Hydrogen in a hard sphere with an electric field

In atomic units and without spin, H = ½p² − 1/r + 0.2z in the continuum ball r < 3, with ψ = 0 at its wall. Enclose E, the lowest level with L_z = 1. Levels are counted within that sector.

Bounds are rounded outwards (lower ones and floors down, upper ones up). Gaps come from the printed numbers.

Split off U = 0.2z, which is at least −0.6 in the ball. The rest separates, and local energies bound its first levels:
level | orbital | at least | with U = −0.6
1 | 2p | 0.481 | −0.119
2 | 3d | 1.292 | 0.692
3 | 4f | 2.203 | 1.603

Try f = r(3 − r)Y(1, 1), where Y(ℓ, m) are normalized spherical harmonics with Condon–Shortley signs.
  zY(1, 1) = r[(√5/5)Y(2, 1)], and ⟨r⟩ = 15/8.
With ⟨½p²⟩ = 7/6 and ⟨1/r⟩ = 7/12, E ≤ 7/6 − 7/12 ≤ 0.584, and the variance is 0.5107. Temple's bound E ≥ ⟨H⟩ − variance/(ρ − ⟨H⟩) needs a floor ρ under level 2 but above ⟨H⟩, and 0.692 is one.

To raise it, replace U by sU − 0.6(1 − s), so that every level rises with s. A floor ρ for one level then stays valid at larger s. There, each negative root of (H − ρ)v = μ(H − ρ)²v in a basis gives a floor ρ + 1/μ for one of the levels below (Lehmann). With 105 polynomials, and each s chosen beforehand from their Ritz values:
s | floor used | new floors, from level 1 | seconds, given the matrices
1 | 1.603 for level 3 | 0.451, 1.280 | 0.007
With ρ = 1.280 as the floor for level 2, the single function f gives about 0.5833 − 0.5107/0.6967, so E ≥ −0.15.

Lehmann's lower bound is Temple's for the best mixture. Here it and Ritz's upper bound use polynomials in r, x, y and z that vanish at the wall, and Δ ≈ 0.829 is the distance to level 2.
degree | functions | Lehmann from 0.692 | Lehmann from 1.280 | Ritz | gap/Δ | seconds, given the matrices
2 | 1 | −4.2 | −0.15 | 0.59 | 0.89 | 0.005
3 | 3 | 0.381 | 0.4489 | 0.4587 | 0.012 | 0.006
4 | 6 | 0.4448 | 0.4504 | 0.4518 | 0.0017 | 0.004
5 | 10 | 0.45070 | 0.451496 | 0.451546 | 6.0e-5 | 0.005
6 | 15 | 0.451505 | 0.4515297 | 0.4515314 | 2.1e-6 | 0.005
8 | 28 | 0.451531018 | 0.4515310347 | 0.4515310414 | 8.1e-9 | 0.005

The best function has ⟨z⟩ ≈ −0.295 (f has 0), and its largest weights are 0.96458 on Y(1, 1), 0.03501 on Y(2, 1), 4.0e-4 on Y(3, 1) and 2.2e-6 on Y(4, 1) (uncertified).

Scaling the applied field:
factor | steps in s | level 2's floor before | after | lower | upper
0.1 | 0 | 1.232 | 1.232 | 0.48095 | 0.48096
0.3 | 1 | 1.112 | 1.291 | 0.47855 | 0.47856
0.7 | 1 | 0.872 | 1.286 | 0.46662 | 0.46663
1 | 1 | 0.692 | 1.280 | 0.45153 | 0.45154
1.3 | 1 | 0.512 | 1.271 | 0.43130 | 0.43131